Raising a lower bound one three-body moment at a time: 7 electrons in 5 orbitals of the radical C[As]O

The radical CH₄AsO (SMILES C[As]O). Bond lengths in Å: As–O 1.81. We keep 7 electrons in 5 localized ROHF/def2-SVP orbitals of the doublet, and freeze the other 44. Filled in the mean field: 1 = σ(As–O), 2 = s(As), 3 = p(O). Half filled: 4 = p(As). Empty: 5 = σ*(As–O).

Let a_p and b_p remove an up and a down electron from orbital p, and E_pq = a_p†a_q + b_p†b_q. Then H = Σ h_pq E_pq + ½ Σ (pq|rs) (E_pq E_rs − δ_qr E_ps) is defined by these rounded integrals, with h_pq = h_qp and (pq|rs) = (qp|rs) = (rs|pq). Any others are set to zero. That can drop small repulsion integrals, apart from their mean field, which we add to h. With that and the rounding, this H is only a model of the active space. Energies are in millihartree.
h11 = −3702, h22 = −2495, h33 = −3144, h44 = −2154, h55 = −2395, h12 = −162, h15 = 341, h25 = −239, h34 = 154
(11|11) = 770, (11|22) = 303, (11|33) = 624, (11|44) = 318, (11|55) = 488, (22|22) = 485, (22|33) = 242, (22|44) = 385, (22|55) = 362, (33|33) = 704, (33|44) = 278, (33|55) = 409, (44|44) = 380, (44|55) = 335, (55|55) = 412
(12|12) = 11, (13|13) = 63, (14|14) = 6, (15|15) = 117, (23|23) = 3, (24|24) = 77, (25|25) = 56, (34|34) = 33, (35|35) = 16, (45|45) = 20
(11|12) = 22, (11|15) = −154, (11|25) = 73, (11|34) = −63, (22|15) = 52, (22|25) = −10, (22|34) = 31, (33|12) = 9, (33|15) = −156, (33|25) = 56, (33|34) = −103, (44|12) = 6, (44|15) = 28, (44|25) = 7, (44|34) = 24, (55|12) = 11, (55|15) = −39, (55|25) = 26, (55|34) = −15
(12|15) = 9, (12|25) = 22, (12|34) = 3, (13|14) = −4, (13|23) = 2, (13|24) = 13, (13|35) = −18, (13|45) = 16, (14|23) = 2, (14|24) = 3, (14|35) = 8, (14|45) = 7, (15|25) = −10, (15|34) = 48, (23|24) = 15, (23|35) = 4, (23|45) = 4, (24|35) = 7, (24|45) = 9, (25|34) = −5, (35|45) = 2

E₀ is the lowest energy of this finite-basis H for N↑ = 4 up and N↓ = 3 down electrons. Write u_p = a_p†a_p and d_p = b_p†b_p for the occupations. ⟨H⟩ is linear in the moments, the expectation values of normal-ordered products, which make up the reduced density matrices (RDMs). As H is real, we can take the state to be real, so that a product and its adjoint have the same moment. Minimizing ⟨H⟩ over all values of the moments that meet a chosen set of necessary conditions is a semidefinite program, and gives a lower bound (the variational 2-RDM method, or bootstrap).

The N-representability conditions that we impose are:
- Sum rules: ⟨(N↑ − 4)X⟩ = ⟨(N↓ − 3)X⟩ = 0, where X is 1, a_p†a_q or b_p†b_q.
- Products of occupations have the moments of some probability distribution over determinants. Any other moment has the box bounds ±0.5.
- The square O†O has ⟨O†O⟩ ≥ 0 for every real combination O of the operators in a chosen basis, so that their moment matrix ⟨A†B⟩ is positive semidefinite. It has a block for each way of changing N↑ and N↓: a†a (with b†b and 1), a†b, b†a, aa, ba, bb, a†a†, a†b†, b†b†, a, b, a† and b†. Complete blocks give the P (pair), Q (hole pair) and G (particle–hole) conditions.

This H is small enough to diagonalize, so we do that first. To make a trial state, we take the main kets of the exact lowest state, and optimize and round their amplitudes. This trial state, which we don't normalize, gives an upper bound. In its kets, pq creates the singlet pair a_p†b_q† + a_q†b_p†, pp creates a_p†b_p†, and a lone p creates a_p†.
ψ = 200|11 22 33 4⟩ − 14|22 33 55 4⟩ − 9|11 33 55 4⟩ − 8|11 22 44 3⟩ + 7|15 22 44 3⟩ − 4|11 25 44 3⟩ − 4|12 33 55 4⟩ − 3|11 24 33 5⟩ − 2|11 22 55 4⟩ − 2|14 22 33 5⟩ − 2|22 44 55 3⟩ − |13 22 44 5⟩
Its energy is U ≈ −12524.511, and its correlation energy, counted from its first ket, is 15.5. The orbitals hold 1.99, 1.99, 1.99, 1.01 and 0.02 electrons. By the gap we mean U minus the lower bound, and by a gain or loss a rise or fall of the lower bound.

Let T be a product that moves one or two electrons, and let Π project on a pattern of occupations of some spin orbitals that T leaves alone, its spectators. The Cauchy–Schwarz inequality gives |⟨ΠT⟩| ≤ √(⟨ΠT†T⟩⟨ΠTT†⟩), which is the condition from a 2×2 moment matrix. For T = a1†a2, say, T†T = u2(1 − u1) and TT† = u1(1 − u2). So the right side has the probabilities of the determinants that ΠT acts on and leads to, and our distribution gives both. With one spectator for a T that moves two electrons, or two for a T that moves one, the left sides for all the patterns share a single new three-body moment z: the average of T times the spectators' occupations. Each confines z to an interval, and if the intervals don't meet, the minimizer is ruled out.

We start with these operators in the basis:
Complete blocks: a†a†, a†b†, b†b†
The bound is then −12547.74.

At each step we add one three-body moment with its inequalities. A candidate's conflict is the highest lower end of its intervals minus the lowest upper end, which is never positive in a true state. We work it out for every new moment whose patterns can all occur. Where it is positive, we shortlist the moments with the largest conflicts, the best by a cheap score that uses ψ, and a few at random. We try each candidate by solving again, and keep the best. Those that we show or work through are picked afterwards: the winner, and a random sample of the others. Choices are made before rounding, and ties or very near ties are broken arbitrarily. Gains, losses and computed bounds follow from the rounded gaps, so a very small gain or loss shows as zero. Moments, matrix entries, weights and other diagnostics are each rounded from unrounded values, so they can disagree in the last digits, or show as zero when small. Numbers are computed in floating point unless they are called proved. Proved bounds are rounded outwards, and the windows between them come from the printed numbers, as do percentages. By the minimizer we mean the optimal moments, taken near their analytic centre if they aren't unique.

Step 1. The gap is 23.23. We try 20 candidates, and show 9.
The off-diagonal moments that lower the minimizer's energy most, relative to ψ, are ⟨u3b1†b5⟩ = 0.04 (0.00 in ψ; coefficient −312 in ⟨H⟩, counting every term with this moment), ⟨d3b1†b5⟩ = 0.05 (0.00 in ψ; coefficient −276 in ⟨H⟩), ⟨u1b1†b5⟩ = 0.04 (0.00 in ψ; coefficient −308 in ⟨H⟩) and ⟨a1†b1†b5a5⟩ = −0.096 (−0.069 in ψ; coefficient 234 in ⟨H⟩).
The minimizer's likeliest determinants have these probabilities (and in ψ): u1u2u3u4d1d2d3 0.95 (0.99), u1u2u3u5d1d2d3 0.014 (0.0000), u2u3u4u5d2d4d5 0.0072 (0.0001), u2u3u4u5d1d2d3 0.0053 (0.0001), u1u2u3u4d1d2d4 0.0048 (0.0016), u1u3u4u5d1d3d4 0.0045 (0.0000), u2u3u4u5d2d3d5 0.0025 (0.0048).
(a) Take T = a1†a5 and z = ⟨d1d5T⟩. The minimizer has ⟨T⟩ = 0.004 (0.008 in ψ; coefficient 682 in ⟨H⟩), ⟨d1T⟩ = 0.007 (0.0083 in ψ; coefficient −308 in ⟨H⟩) and ⟨d5T⟩ = 0.075 (0.00 in ψ; coefficient −78 in ⟨H⟩).
For d1 = 1 and d5 = 1, |z| ≤ √(0.0016 × 0.000033) = 0.000.
For d1 = 1 and d5 = 0, |⟨d1T⟩ − z| ≤ √(0.00532 × 0.96) = 0.071, so −0.064 ≤ z ≤ 0.078.
For d1 = 0 and d5 = 1, |⟨d5T⟩ − z| ≤ √(0.010 × 0.0010) = 0.003, so 0.072 ≤ z ≤ 0.078.
For d1 = 0 and d5 = 0, |⟨T⟩ − ⟨d1T⟩ − ⟨d5T⟩ + z| ≤ √(0 × 0) = 0.000, so 0.078 ≤ z ≤ 0.078.
The conflict is 0.078, and adding z gains 4.31.
(b) Take T = a1†a5 and z = ⟨d3d5T⟩. The minimizer has ⟨T⟩ = 0.004 (0.008 in ψ; coefficient 682 in ⟨H⟩), ⟨d3T⟩ = 0.011 (0.0099 in ψ; coefficient −312 in ⟨H⟩) and ⟨d5T⟩ = 0.075 (0.00 in ψ; coefficient −78 in ⟨H⟩).
For d3 = 1 and d5 = 1, |z| ≤ √(0.0031 × 0) = 0.000.
For d3 = 1 and d5 = 0, |⟨d3T⟩ − z| ≤ √(0.00532 × 0.95) = 0.071, so −0.060 ≤ z ≤ 0.082.
For d3 = 0 and d5 = 1, |⟨d5T⟩ − z| ≤ √(0.0083 × 0.0010) = 0.003, so 0.072 ≤ z ≤ 0.078.
For d3 = 0 and d5 = 0, |⟨T⟩ − ⟨d3T⟩ − ⟨d5T⟩ + z| ≤ √(0 × 0.0048) = 0.000, so 0.082 ≤ z ≤ 0.082.
The conflict is 0.082, and adding z gains 5.87.
Other candidates:
T | spectators | conflict | gain
a1†a5 | d3, d4 | 0.078 | 4.30
a2†a5 | d3, d5 | 0.059 | 2.49
a2†a5 | d4, d5 | 0.11 | 2.21
b2†b5 | u4, d3 | 0.0048 | 0.20
a1†b2†b1a2 | d5 | 0.00056 | 0.07
a4†b4†b5a5 | d3 | 0.12 | 1.94
a4†b5†b4a5 | d3 | 0.13 | 3.21
We keep T = a1†a5 with spectators d3 and d5.

Step 2. The gap is 17.36. We try 14 candidates, and show 10.
(a) Take T = a1†b1†b5a5 and z = ⟨d4T⟩. The minimizer has ⟨T⟩ = −0.100 (−0.069 in ψ; coefficient 234 in ⟨H⟩).
For d4 = 1, |z| ≤ √(0.0093 × 0.00050) = 0.002.
For d4 = 0, |⟨T⟩ − z| ≤ √(0.00060 × 0.96) = 0.024, so −0.124 ≤ z ≤ −0.076.
The conflict is 0.074, and adding z gains 4.39.
(b) Take T = a4†b4†b5a5 and z = ⟨d2T⟩. The minimizer has ⟨T⟩ = −0.123 (0.00 in ψ; coefficient 40 in ⟨H⟩).
For d2 = 1, |z| ≤ √(0 × 0.00050) = 0.000.
For d2 = 0, |⟨T⟩ − z| ≤ √(0 × 0) = 0.000, so −0.123 ≤ z ≤ −0.123.
The conflict is 0.123, and adding z gains 1.95.
Other candidates:
T | spectators | conflict | gain
a2†a5 | d2, d4 | 0.047 | 1.46
a2†a5 | d3, d4 | 0.047 | 1.37
a2†a5 | d4, d5 | 0.092 | 1.44
a2†b4†b2a4 | d1 | 0.00068 | 0.03
a4†b4†b5a5 | d1 | 0.12 | 1.95
a4†b4†b5a5 | d3 | 0.12 | 1.95
a4†b5†b4a5 | d1 | 0.14 | 3.47
a4†b5†b4a5 | d3 | 0.13 | 3.47
We keep T = a1†b1†b5a5 with spectator d4.

Step 3. The gap is 12.97. We try 18 candidates, and show 8.
(a) Take T = a2†a5 and z = ⟨d3d5T⟩. The minimizer has ⟨T⟩ = 0.028 (0.016 in ψ; coefficient −478 in ⟨H⟩), ⟨d3T⟩ = 0.024 (0.015 in ψ; coefficient 112 in ⟨H⟩) and ⟨d5T⟩ = −0.046 (0.00 in ψ; coefficient 52 in ⟨H⟩).
For d3 = 1 and d5 = 1, |z| ≤ √(0.00016 × 0.00076) = 0.000.
For d3 = 1 and d5 = 0, |⟨d3T⟩ − z| ≤ √(0.00583 × 0.95) = 0.074, so −0.050 ≤ z ≤ 0.098.
For d3 = 0 and d5 = 1, |⟨d5T⟩ − z| ≤ √(0.0029 × 0.0024) = 0.003, so −0.049 ≤ z ≤ −0.043.
For d3 = 0 and d5 = 0, |⟨T⟩ − ⟨d3T⟩ − ⟨d5T⟩ + z| ≤ √(0 × 0.0037) = 0.000, so −0.050 ≤ z ≤ −0.050.
The conflict is 0.050, and adding z gains 1.56.
(b) Take T = a4†b4†b5a5 and z = ⟨d3T⟩. The minimizer has ⟨T⟩ = −0.125 (0.00 in ψ; coefficient 40 in ⟨H⟩).
For d3 = 1, |z| ≤ √(0 × 0) = 0.000.
For d3 = 0, |⟨T⟩ − z| ≤ √(0 × 0.0037) = 0.000, so −0.125 ≤ z ≤ −0.125.
The conflict is 0.125, and adding z gains 1.94.
Other candidates:
T | spectators | conflict | gain
a2†a5 | d3, d4 | 0.050 | 1.39
a2†a5 | d4, d5 | 0.10 | 1.47
b1†b5 | u5, d3 | 0.051 | 0.49
b1†b5 | u5, d4 | 0.049 | 0.45
b3†b4 | u5, d1 | 0.0065 | 0.03
a4†b5†b4a5 | d1 | 0.13 | 3.29
We keep T = a4†b5†b4a5 with spectator d1.

Step 4. The gap is 9.68. We try 18 candidates, and show 9.
The minimizer's likeliest determinants have these probabilities (and in ψ): u1u2u3u4d1d2d3 0.97 (0.99), u2u3u4u5d2d3d5 0.0063 (0.0048), u1u3u4u5d1d3d4 0.0060 (0.0000), u1u2u3u4d1d2d4 0.0048 (0.0016), u2u3u4u5d1d4d5 0.0031 (0.0000), u1u3u4u5d2d4d5 0.0027 (0.0000), u1u2u3u4d2d4d5 0.0020 (0.0012).
(a) Take T = a2†a5 and z = ⟨d1d4T⟩. The minimizer has ⟨T⟩ = 0.035 (0.016 in ψ; coefficient −478 in ⟨H⟩), ⟨d1T⟩ = 0.033 (0.016 in ψ; coefficient 146 in ⟨H⟩) and ⟨d4T⟩ = 0.055 (0.00 in ψ; coefficient 14 in ⟨H⟩).
For d1 = 1 and d4 = 1, |z| ≤ √(0.0063 × 0.0048) = 0.005.
For d1 = 1 and d4 = 0, |⟨d1T⟩ − z| ≤ √(0.00052 × 0.97) = 0.022, so 0.011 ≤ z ≤ 0.055.
For d1 = 0 and d4 = 1, |⟨d4T⟩ − z| ≤ √(0.0032 × 0.0020) = 0.003, so 0.052 ≤ z ≤ 0.058.
For d1 = 0 and d4 = 0, |⟨T⟩ − ⟨d1T⟩ − ⟨d4T⟩ + z| ≤ √(0 × 0.0000051) = 0.000, so 0.053 ≤ z ≤ 0.053.
The conflict is 0.048, and adding z gains 1.46.
(b) Take T = b1†b5 and z = ⟨u1d4T⟩. The minimizer has ⟨T⟩ = 0.048 (0.00 in ψ; coefficient 682 in ⟨H⟩), ⟨u1T⟩ = 0.049 (0.00 in ψ; coefficient −308 in ⟨H⟩) and ⟨d4T⟩ = −0.005 (−0.0018 in ψ; coefficient 42 in ⟨H⟩).
For u1 = 1 and d4 = 1, |z| ≤ √(0.0048 × 0.011) = 0.007.
For u1 = 1 and d4 = 0, |⟨u1T⟩ − z| ≤ √(0.0000051 × 0.97) = 0.002, so 0.047 ≤ z ≤ 0.051.
For u1 = 0 and d4 = 1, |⟨d4T⟩ − z| ≤ √(0.00028 × 0.0011) = 0.001, so −0.006 ≤ z ≤ −0.004.
For u1 = 0 and d4 = 0, |⟨T⟩ − ⟨u1T⟩ − ⟨d4T⟩ + z| ≤ √(0.0063 × 0) = 0.000, so −0.004 ≤ z ≤ −0.004.
The conflict is 0.051, and adding z gains 0.54.
Other candidates:
T | spectators | conflict | gain
a2†a5 | d1, d5 | 0.049 | 1.40
a2†a5 | d2, d5 | 0.050 | 1.39
a2†a5 | d3, d5 | 0.051 | 1.73
a2†a5 | d4, d5 | 0.10 | 1.58
b1†b5 | u5, d4 | 0.047 | 0.50
a2†b2†b4a4 | d3 | 0.00053 | 0.04
a2†b2†b5a5 | d3 | 0.077 | 1.51
We keep T = a2†a5 with spectators d3 and d5.

Step 5. The gap is 7.95. We try 15 candidates, and show 6.
(a) Take T = a1†b2†b5a5 and z = ⟨d4T⟩. The minimizer has ⟨T⟩ = 0.052 (0.020 in ψ; coefficient −20 in ⟨H⟩).
For d4 = 1, |z| ≤ √(0.0027 × 0.0038) = 0.003.
For d4 = 0, |⟨T⟩ − z| ≤ √(0 × 0.97) = 0.000, so 0.052 ≤ z ≤ 0.052.
The conflict is 0.049, and adding z gains 0.94.
(b) Take T = a3†b5†b3a5 and z = ⟨d1T⟩. The minimizer has ⟨T⟩ = 0.00067 (−0.0002 in ψ; coefficient 32 in ⟨H⟩).
For d1 = 1, |z| ≤ √(0.000062 × 0.000000000063) = 0.00000.
For d1 = 0, |⟨T⟩ − z| ≤ √(0 × 0.0023) = 0.00000, so 0.00067 ≤ z ≤ 0.00067.
The conflict is 0.00067, and adding z gains 0.01.
Other candidates:
T | spectators | conflict | gain
a1†a5 | d1, d4 | 0.018 | 0.37
b1†b5 | u5, d4 | 0.046 | 0.36
a4†b4†b5a5 | d1 | 0.055 | 0.66
a4†b4†b5a5 | d3 | 0.055 | 0.66
We keep T = a1†b2†b5a5 with spectator d4.

Step 6. The gap is 7.01. We try 16 candidates, and show 11.
(a) Take T = a2†a5 and z = ⟨d2d4T⟩. The minimizer has ⟨T⟩ = 0.031 (0.016 in ψ; coefficient −478 in ⟨H⟩), ⟨d2T⟩ = 0.030 (0.016 in ψ; coefficient −20 in ⟨H⟩) and ⟨d4T⟩ = 0.005 (0.001 in ψ; coefficient 14 in ⟨H⟩).
For d2 = 1 and d4 = 1, |z| ≤ √(0.0024 × 0.0061) = 0.004.
For d2 = 1 and d4 = 0, |⟨d2T⟩ − z| ≤ √(0 × 0.97) = 0.000, so 0.030 ≤ z ≤ 0.030.
For d2 = 0 and d4 = 1, |⟨d4T⟩ − z| ≤ √(0.0037 × 0.00016) = 0.001, so 0.004 ≤ z ≤ 0.006.
For d2 = 0 and d4 = 0, |⟨T⟩ − ⟨d2T⟩ − ⟨d4T⟩ + z| ≤ √(0.00072 × 0.00060) = 0.001, so 0.003 ≤ z ≤ 0.005.
The conflict is 0.026, and adding z gains 0.04.
(b) Take T = b1†b5 and z = ⟨u1d4T⟩. The minimizer has ⟨T⟩ = 0.049 (0.00 in ψ; coefficient 682 in ⟨H⟩), ⟨u1T⟩ = 0.049 (0.00 in ψ; coefficient −308 in ⟨H⟩) and ⟨d4T⟩ = −0.006 (−0.002 in ψ; coefficient 42 in ⟨H⟩).
For u1 = 1 and d4 = 1, |z| ≤ √(0.0051 × 0.0052) = 0.005.
For u1 = 1 and d4 = 0, |⟨u1T⟩ − z| ≤ √(0.00000025 × 0.98) = 0.000, so 0.049 ≤ z ≤ 0.049.
For u1 = 0 and d4 = 1, |⟨d4T⟩ − z| ≤ √(0.00036 × 0.0028) = 0.001, so −0.007 ≤ z ≤ −0.005.
For u1 = 0 and d4 = 0, |⟨T⟩ − ⟨u1T⟩ − ⟨d4T⟩ + z| ≤ √(0.0062 × 0.000028) = 0.000, so −0.006 ≤ z ≤ −0.006.
The conflict is 0.055, and adding z gains 0.38.
Other candidates:
T | spectators | conflict | gain
a1†a5 | d4, d5 | 0.0048 | 0.27
a2†a5 | d2, d3 | 0.026 | 0.03
a2†a5 | d4, d5 | 0.026 | 0.03
b1†b5 | u5, d4 | 0.049 | 0.34
a2†b2†b5a5 | d3 | 0.036 | 0.95
a2†b2†b5a5 | d4 | 0.037 | 1.11
a2†b3†b4a5 | d5 | 0.050 | 0.71
a3†b4†b5a5 | d3 | 0.0032 | 0.00
a4†b4†b5a5 | d3 | 0.058 | 0.66
We keep T = a2†b2†b5a5 with spectator d4.

Step 7. The gap is 5.90. We try 15 candidates, and show 7.
The minimizer's likeliest determinants have these probabilities (and in ψ): u1u2u3u4d1d2d3 0.97 (0.99), u2u3u4u5d2d3d5 0.0063 (0.0048), u1u2u3u4d1d2d4 0.0038 (0.0016), u1u2u3u5d1d2d3 0.0034 (0.0000), u1u2u3u4d2d4d5 0.0024 (0.0012), u2u3u4u5d1d2d4 0.0024 (0.0016), u1u3u4u5d1d3d5 0.0023 (0.0020).
(a) Take T = a2†a5 and z = ⟨d2d4T⟩. The minimizer has ⟨T⟩ = 0.028 (0.016 in ψ; coefficient −478 in ⟨H⟩), ⟨d2T⟩ = 0.026 (0.016 in ψ; coefficient −20 in ⟨H⟩) and ⟨d4T⟩ = 0.006 (0.001 in ψ; coefficient 14 in ⟨H⟩).
For d2 = 1 and d4 = 1, |z| ≤ √(0.0030 × 0.0062) = 0.004.
For d2 = 1 and d4 = 0, |⟨d2T⟩ − z| ≤ √(0 × 0.97) = 0.000, so 0.026 ≤ z ≤ 0.026.
For d2 = 0 and d4 = 1, |⟨d4T⟩ − z| ≤ √(0.000037 × 0.00078) = 0.000, so 0.006 ≤ z ≤ 0.006.
For d2 = 0 and d4 = 0, |⟨T⟩ − ⟨d2T⟩ − ⟨d4T⟩ + z| ≤ √(0.0023 × 0.00034) = 0.001, so 0.003 ≤ z ≤ 0.005.
The conflict is 0.022, and adding z gains 0.07.
(b) Take T = a2†a5 and z = ⟨d4d5T⟩. The minimizer has ⟨T⟩ = 0.028 (0.016 in ψ; coefficient −478 in ⟨H⟩), ⟨d4T⟩ = 0.006 (0.001 in ψ; coefficient 14 in ⟨H⟩) and ⟨d5T⟩ = 0.002 (0.0000 in ψ; coefficient 52 in ⟨H⟩).
For d4 = 1 and d5 = 1, |z| ≤ √(0.0020 × 0.0032) = 0.003.
For d4 = 1 and d5 = 0, |⟨d4T⟩ − z| ≤ √(0.0011 × 0.0038) = 0.002, so 0.004 ≤ z ≤ 0.008.
For d4 = 0 and d5 = 1, |⟨d5T⟩ − z| ≤ √(0.0023 × 0.00034) = 0.001, so 0.001 ≤ z ≤ 0.003.
For d4 = 0 and d5 = 0, |⟨T⟩ − ⟨d4T⟩ − ⟨d5T⟩ + z| ≤ √(0 × 0.97) = 0.000, so −0.020 ≤ z ≤ −0.020.
The conflict is 0.024, and adding z gains 0.08.
Other candidates:
T | spectators | conflict | gain
b1†b5 | u5, d4 | 0.050 | 0.34
a2†b1†b5a5 | d4 | 0.048 | 0.86
b2†b5 | u5, d4 | 0.012 | 0.02
a4†b4†b5a5 | d1 | 0.058 | 0.77
a4†b4†b5a5 | d3 | 0.058 | 0.77
We keep T = a2†b1†b5a5 with spectator d4.

Step 8. The gap is 5.04. We try 15 candidates, and show 6.
(a) Take T = b1†b5 and z = ⟨u1d4T⟩. The minimizer has ⟨T⟩ = 0.046 (0.00 in ψ; coefficient 682 in ⟨H⟩), ⟨u1T⟩ = 0.047 (0.00 in ψ; coefficient −308 in ⟨H⟩) and ⟨d4T⟩ = −0.005 (−0.002 in ψ; coefficient 42 in ⟨H⟩).
For u1 = 1 and d4 = 1, |z| ≤ √(0.0037 × 0.0050) = 0.004.
For u1 = 1 and d4 = 0, |⟨u1T⟩ − z| ≤ √(0.00048 × 0.98) = 0.022, so 0.025 ≤ z ≤ 0.069.
For u1 = 0 and d4 = 1, |⟨d4T⟩ − z| ≤ √(0.00062 × 0.0022) = 0.001, so −0.006 ≤ z ≤ −0.004.
For u1 = 0 and d4 = 0, |⟨T⟩ − ⟨u1T⟩ − ⟨d4T⟩ + z| ≤ √(0.0062 × 0.000051) = 0.001, so −0.005 ≤ z ≤ −0.003.
The conflict is 0.029, and adding z gains 0.19.
(b) Take T = b3†b4 and z = ⟨u5d5T⟩. The minimizer has ⟨T⟩ = 0.0756 (0.04 in ψ; coefficient 308 in ⟨H⟩), ⟨u5T⟩ = 0.0009 (−0.0008 in ψ; coefficient −30 in ⟨H⟩) and ⟨d5T⟩ = −0.0042 (−0.001 in ψ; coefficient −34 in ⟨H⟩).
For u5 = 1 and d5 = 1, |z| ≤ √(0.00274 × 0.0091) = 0.0050.
For u5 = 1 and d5 = 0, |⟨u5T⟩ − z| ≤ √(0.00301 × 0.0046) = 0.0037, so −0.0028 ≤ z ≤ 0.0046.
For u5 = 0 and d5 = 1, |⟨d5T⟩ − z| ≤ √(0.0032 × 0.00048) = 0.0012, so −0.0054 ≤ z ≤ −0.0030.
For u5 = 0 and d5 = 0, |⟨T⟩ − ⟨u5T⟩ − ⟨d5T⟩ + z| ≤ √(0.004120 × 0.973) = 0.0633, so −0.1422 ≤ z ≤ −0.0156.
The conflict is 0.0128, and adding z gains 0.06.
Other candidates:
T | spectators | conflict | gain
b1†b5 | u1, d3 | 0.029 | 0.19
a2†b3†b1a3 | d4 | 0.00032 | 0.02
a4†b4†b5a5 | d1 | 0.064 | 0.82
a4†b4†b5a5 | d2 | 0.064 | 0.82
We keep T = a4†b4†b5a5 with spectator d2.

Step 9. The gap is 4.22. We try 16 candidates, and show 10.
Take T = a1†a2 and z = ⟨d1d4T⟩. The minimizer has ⟨T⟩ = 0.00521 (0.0029 in ψ; coefficient −324 in ⟨H⟩), ⟨d1T⟩ = 0.00319 (0.0015 in ψ; coefficient 44 in ⟨H⟩) and ⟨d4T⟩ = 0.00100 (0.00079 in ψ; coefficient 12 in ⟨H⟩).
For d1 = 1 and d4 = 1, |z| ≤ √(0.00294 × 0.000891) = 0.00162.
For d1 = 1 and d4 = 0, |⟨d1T⟩ − z| ≤ √(0.000467 × 0.00266) = 0.00111, so 0.00208 ≤ z ≤ 0.00430.
For d1 = 0 and d4 = 1, |⟨d4T⟩ − z| ≤ √(0.00063 × 0.000428) = 0.00052, so 0.00048 ≤ z ≤ 0.00152.
For d1 = 0 and d4 = 0, |⟨T⟩ − ⟨d1T⟩ − ⟨d4T⟩ + z| ≤ √(0.00627 × 0.000490) = 0.00175, so −0.00277 ≤ z ≤ 0.00073.
The conflict is 0.00135, and adding z gains 0.11.
Other candidates:
T | spectators | conflict | gain
a1†a5 | d4, d5 | 0.0042 | 0.21
b1†b5 | u1, d4 | 0.028 | 0.18
b1†b5 | u5, d4 | 0.048 | 0.27
b3†b4 | u1, d5 | 0.010 | 0.04
b3†b4 | u5, d1 | 0.0085 | 0.03
b3†b4 | u5, d5 | 0.014 | 0.08
a3†b3†b5a5 | d4 | 0.020 | 0.12
a4†b3†b5a5 | d4 | 0.021 | 0.07
b2†b3†b5b4 | u5 | 0.020 | 0.13
We keep T = b1†b5 with spectators u5 and d4.

Step 10. The gap is 3.95. We try 15 candidates, and show 10.
The minimizer's likeliest determinants have these probabilities (and in ψ): u1u2u3u4d1d2d3 0.98 (0.99), u2u3u4u5d2d3d5 0.0060 (0.0048), u1u2u3u4d1d2d4 0.0045 (0.0016), u1u3u4u5d1d3d5 0.0024 (0.0020), u2u3u4u5d1d2d4 0.0021 (0.0016), u1u2u3u4d2d4d5 0.0017 (0.0012), u2u3u4u5d2d4d5 0.0009 (0.0001).
(a) Take T = a2†a5 and z = ⟨d1d4T⟩. The minimizer has ⟨T⟩ = 0.0182 (0.0156 in ψ; coefficient −478 in ⟨H⟩), ⟨d1T⟩ = 0.0168 (0.0156 in ψ; coefficient 146 in ⟨H⟩) and ⟨d4T⟩ = 0.0054 (0.001 in ψ; coefficient 14 in ⟨H⟩).
For d1 = 1 and d4 = 1, |z| ≤ √(0.00086 × 0.0052) = 0.0021.
For d1 = 1 and d4 = 0, |⟨d1T⟩ − z| ≤ √(0.002627 × 0.977) = 0.0507, so −0.0339 ≤ z ≤ 0.0675.
For d1 = 0 and d4 = 1, |⟨d4T⟩ − z| ≤ √(0.00061 × 0.0017) = 0.0010, so 0.0044 ≤ z ≤ 0.0064.
For d1 = 0 and d4 = 0, |⟨T⟩ − ⟨d1T⟩ − ⟨d4T⟩ + z| ≤ √(0.00042 × 0.00061) = 0.0005, so 0.0035 ≤ z ≤ 0.0045.
The conflict is 0.0023, and adding z gains 0.07.
(b) Take T = a1†b3†b4a5 and z = ⟨d5T⟩. The minimizer has ⟨T⟩ = −0.0590 (−0.039 in ψ; coefficient 96 in ⟨H⟩).
For d5 = 1, |z| ≤ √(0.0015 × 0.00061) = 0.0010.
For d5 = 0, |⟨T⟩ − z| ≤ √(0.002061 × 0.977) = 0.0449, so −0.1039 ≤ z ≤ −0.0141.
The conflict is 0.0131, and adding z gains 0.23.
Other candidates:
T | spectators | conflict | gain
a4†b1†b4a5 | d3 | 0.018 | 0.05
b2†b5 | u5, d3 | 0.015 | 0.06
a3†b2†b4a5 | d3 | 0.015 | 0.04
b3†b4 | u5, d5 | 0.0086 | 0.03
a3†b3†b5a5 | d4 | 0.020 | 0.13
b1†b3†b5b4 | u5 | 0.019 | 0.39
b2†b3†b5b4 | u5 | 0.015 | 0.10
a3†b4†b5a5 | d2 | 0.012 | 0.04
We keep T = b1†b3†b5b4 with spectator u5.

Step 11. The gap is 3.56. We try 17 candidates, and show 8.
(a) Take T = a2†a5 and z = ⟨d4d5T⟩. The minimizer has ⟨T⟩ = 0.0169 (0.0156 in ψ; coefficient −478 in ⟨H⟩), ⟨d4T⟩ = 0.0053 (0.001 in ψ; coefficient 14 in ⟨H⟩) and ⟨d5T⟩ = −0.0004 (0.0000 in ψ; coefficient 52 in ⟨H⟩).
For d4 = 1 and d5 = 1, |z| ≤ √(0.00019 × 0.0038) = 0.0008.
For d4 = 1 and d5 = 0, |⟨d4T⟩ − z| ≤ √(0.00115 × 0.0036) = 0.0020, so 0.0033 ≤ z ≤ 0.0073.
For d4 = 0 and d5 = 1, |⟨d5T⟩ − z| ≤ √(0.0028 × 0.00061) = 0.0013, so −0.0017 ≤ z ≤ 0.0009.
For d4 = 0 and d5 = 0, |⟨T⟩ − ⟨d4T⟩ − ⟨d5T⟩ + z| ≤ √(0.0000578 × 0.98) = 0.0075, so −0.0195 ≤ z ≤ −0.0045.
The conflict is 0.0078, and adding z gains 0.08.
(b) Take T = b3†b4 and z = ⟨u5d1T⟩. The minimizer has ⟨T⟩ = 0.0696 (0.039 in ψ; coefficient 308 in ⟨H⟩), ⟨u5T⟩ = −0.0003 (−0.0008 in ψ; coefficient −30 in ⟨H⟩) and ⟨d1T⟩ = 0.0704 (0.039 in ψ; coefficient −118 in ⟨H⟩).
For u5 = 1 and d1 = 1, |z| ≤ √(0.0052 × 0.00315) = 0.0040.
For u5 = 1 and d1 = 0, |⟨u5T⟩ − z| ≤ √(0.00017 × 0.0064) = 0.0010, so −0.0013 ≤ z ≤ 0.0007.
For u5 = 0 and d1 = 1, |⟨d1T⟩ − z| ≤ √(0.004151 × 0.977) = 0.0637, so 0.0067 ≤ z ≤ 0.1341.
For u5 = 0 and d1 = 0, |⟨T⟩ − ⟨u5T⟩ − ⟨d1T⟩ + z| ≤ √(0.0030 × 0.00061) = 0.0014, so −0.0009 ≤ z ≤ 0.0019.
The conflict is 0.0060, and adding z gains 0.01.
Other candidates:
T | spectators | conflict | gain
b3†b4 | u1, d5 | 0.0054 | 0.01
a1†b3†b2a4 | d4 | 0.00053 | 0.02
a3†b3†b5a5 | d2 | 0.015 | 0.08
a3†b3†b5a5 | d4 | 0.018 | 0.08
a4†b3†b5a5 | d2 | 0.015 | 0.04
a4†b3†b5a5 | d4 | 0.015 | 0.04
We keep T = a2†a5 with spectators d4 and d5.

With 11 three-body moments, the bound is −12527.99 and the gap is 3.48. We stop here to keep the program small. This is what each of the earlier moments is now worth:
T | spectators | gain when added | loss if removed now
a1†a5 | d3, d5 | 5.87 | 6.40
a1†b1†b5a5 | d4 | 4.39 | 1.48
a4†b5†b4a5 | d1 | 3.29 | 1.94
a2†a5 | d3, d5 | 1.73 | 0.00
a1†b2†b5a5 | d4 | 0.94 | 1.06
a2†b2†b5a5 | d4 | 1.11 | 1.74
a2†b1†b5a5 | d4 | 0.86 | 0.25
a4†b4†b5a5 | d2 | 0.82 | 0.88
b1†b5 | u5, d4 | 0.27 | 0.37
b1†b3†b5b4 | u5 | 0.39 | 0.40
For comparison, complete P, Q and G conditions with our distribution over determinants but none of these inequalities would leave a gap of 0.313. Adding the T1 and T2 conditions as well, ⟨O†O + OO†⟩ ≥ 0 for every cubic O, would leave 0.200.

The sum-of-squares certificate for the conditions that we chose, rounded to rational numbers and verified in exact arithmetic, proves E₀ ≥ −12527.99.

With the trial state, we have proved −12527.99 ≤ E₀ ≤ −12524.51, a window of 3.48, or 22% of ψ's correlation energy. Our earlier diagonalization gave E₀ ≈ −12524.71, so the lower bound is off by 3.28 and the upper by 0.20.